Order of two Bloch levels at Z in a tetragonal lattice with space group P4/mmm

A particle in the infinite continuum has H = −∇² + V, with

V = −0.3 C₁ + 0.2 C₂
C₁ = cos z
C₂ = cos x cos z + cos y cos z

The coordinates are the phases bᵢ·r of the cell's reciprocal basis, so ∇² = ∂x² + ∂y² + 0.75∂z², with energies in units of ħ²b₁²/2m. Reciprocal vectors G = (h, j, l) have integer entries, and |G|² = h² + j² + 0.75l².

At Bloch vector k = (0, 0, 1/2), sector A is even under (x, y, z) → (−x, y, z), (−y, −x, z) and (x, y, −z). Sector B is even under (−x, y, z) and (y, x, z), and odd under (x, y, −z). Bound their lowest levels, E_A and E_B, and Δ = E_B − E_A.

Bounds are rounded outwards (lower ones down, upper ones up). Percentages and bounds on Δ come from the printed numbers.

Term by term, V ≥ v = −(0.3×1 + 0.2×2) = −0.7.

Sector A has symmetrized waves of kinetic energy 0.1875, 1.1875, 1.6875, …, of which six are needed.

function | kinetic energy t | mean square
f₁ = cos(z/2) | 0.1875 | 1/2
f₂ = cos x cos(z/2) + cos y cos(z/2) | 1.1875 | 1/2
f₃ = cos(3z/2) | 1.6875 | 1/2
f₄ = cos x cos(3z/2) + cos y cos(3z/2) | 2.6875 | 1/2
f₅ = cos(5z/2) | 4.6875 | 1/2
f₆ = cos x cos(5z/2) + cos y cos(5z/2) | 5.6875 | 1/2

C₁f₁ = (1/2) f₁ + (1/2) f₃
C₂f₁ = (1/2) f₂ + (1/2) f₄
Vf₁ = −0.15 f₁ + 0.1 f₂ − 0.15 f₃ + 0.1 f₄
C₁f₃ = (1/2) f₁ + (1/2) f₅
C₂f₃ = (1/2) f₂ + (1/2) f₆
Vf₃ = −0.15 f₁ + 0.1 f₂ − 0.15 f₅ + 0.1 f₆

So f₁ has energy θ = 0.1875 − 0.15 = 0.0375, and squared couplings (after normalization) w₂ = 0.1² = 0.01, w₃ = 0.15² = 0.0225 and w₄ = 0.1² = 0.01. Orthogonal to f₁ and f₃, H ≥ t + v ≥ 1.1875 − 0.7 = 0.4875. So E = −0.0053 is a lower bound if the Schur complement of H − E on f₁ and f₃ is nonnegative. Each other function lowers that by at most the product of its couplings over t + v − E, which leaves 1/2 × [[a, b], [b, c]], with
a = 0.0428 − 0.01/0.4928 − 0.01/1.9928 ≥ 0.01748
c = 1.6928 − 0.01/0.4928 − 0.0225/3.9928 − 0.01/4.9928 ≥ 1.66486
|b| = |−0.15 − 0.01/0.4928| ≤ 0.1703
As a > 0 and ac ≥ b², E_A ≥ −0.0053. From above, f₁ + u f₃ has energy (0.0375 − 0.3 u + 1.6875 u²)/(1 + u²), and u = 0.09 gives E_A ≤ 0.0240.

Sector B starts at t = 0.1875, 1.1875, 1.6875, …, of which six are needed.

function | t | mean square
g₁ = sin(z/2) | 0.1875 | 1/2
g₂ = cos x sin(z/2) + cos y sin(z/2) | 1.1875 | 1/2
g₃ = sin(3z/2) | 1.6875 | 1/2
g₄ = cos x sin(3z/2) + cos y sin(3z/2) | 2.6875 | 1/2
g₅ = sin(5z/2) | 4.6875 | 1/2
g₆ = cos x sin(5z/2) + cos y sin(5z/2) | 5.6875 | 1/2

C₁g₁ = −(1/2) g₁ + (1/2) g₃
C₂g₁ = −(1/2) g₂ + (1/2) g₄
Vg₁ = 0.15 g₁ − 0.1 g₂ − 0.15 g₃ + 0.1 g₄
C₁g₃ = (1/2) g₁ + (1/2) g₅
C₂g₃ = (1/2) g₂ + (1/2) g₆
Vg₃ = −0.15 g₁ + 0.1 g₂ − 0.15 g₅ + 0.1 g₆

Here θ = 0.1875 + 0.15 = 0.3375, and w₂ = 0.1² = 0.01, w₃ = 0.15² = 0.0225 and w₄ = 0.1² = 0.01. Keeping g₁ and g₃, with E = 0.2764 below 1.1875 − 0.7:
a = 0.0611 − 0.01/0.2111 − 0.01/1.7111 ≥ 0.00788
c = 1.4111 − 0.01/0.2111 − 0.0225/3.7111 − 0.01/4.7111 ≥ 1.35554
|b| = |−0.15 + 0.01/0.2111| ≤ 0.10263
As a > 0 and ac ≥ b², E_B ≥ 0.2764. From above, g₁ + u g₃ has energy (0.3375 − 0.3 u + 1.6875 u²)/(1 + u²), and u = 0.11 gives E_B ≤ 0.3211.

So far 0.2524 ≤ Δ ≤ 0.3264, which already puts A lower. Now let P project on a sector's n functions of least kinetic energy, listed above or not. Ritz's upper bound ignores the rest. Schur's lower bound keeps the couplings to them, but lowers V to −0.7 among them. Aronszajn's lowers W = V + 0.7 ≥ 0 to WP(PWP)⁻¹PW, and also bounds the second level, which Temple's inequality needs.

sector | n | Ritz (upper) | Schur | Aronszajn | Temple | (upper − best lower)/splitting | time
A | 1 | 0.038 | −0.011 | −0.007 | −0.051 | 15% | 5 ms
A | 3 | 0.0125 | 0.0054 | 0.0057 | −0.0016 | 2.2% | 5 ms
A | 7 | 0.00729 | 0.00713 | 0.00713 | 0.00660 | 0.053% | 5 ms
A | 17 | 0.00715448 | 0.00715435 | 0.00715435 | 0.00715328 | 4.3×10⁻⁵% | 5 ms
B | 1 | 0.338 | 0.257 | 0.263 | 0.121 | 25% | 5 ms
B | 3 | 0.3134 | 0.3086 | 0.3087 | 0.3048 | 1.6% | 5 ms
B | 7 | 0.31009 | 0.30992 | 0.30992 | 0.30943 | 0.056% | 5 ms
B | 17 | 0.30994752 | 0.30994740 | 0.30994740 | 0.30994640 | 4.0×10⁻⁵% | 5 ms

Hence 0.30279292 ≤ Δ ≤ 0.30279317, and A is lower. Among all the levels at this k (uncertified), E_A is band 1 and E_B is band 2.

First-order perturbation theory gives Δ = 0.3. Second order gives 0.0375 − 0.01/1 − 0.0225/1.5 − 0.01/2.5 ≈ 0.0085 for A, which is provably too high, by about 0.44% of |Δ|. For B it gives 0.3375 − 0.01/1 − 0.0225/1.5 − 0.01/2.5 ≈ 0.3085, which is provably too low, by about 0.48% of |Δ|.

Against E_B ≈ 0.3099474 (from a more precise calculation), at n = 7 the Ritz value, 0.3100804, is 0.0001330 too high and the Schur bound, 0.3099239, is 0.0000235 too low. The omitted part of the state has mean kinetic energy 5.0 and mean potential −0.01 (uncertified), where the bound assumes −0.7. Giving every omitted function the least of their kinetic energies, 4.6875, makes the Schur bound 0.3099071, which multiplies its error by 1.7.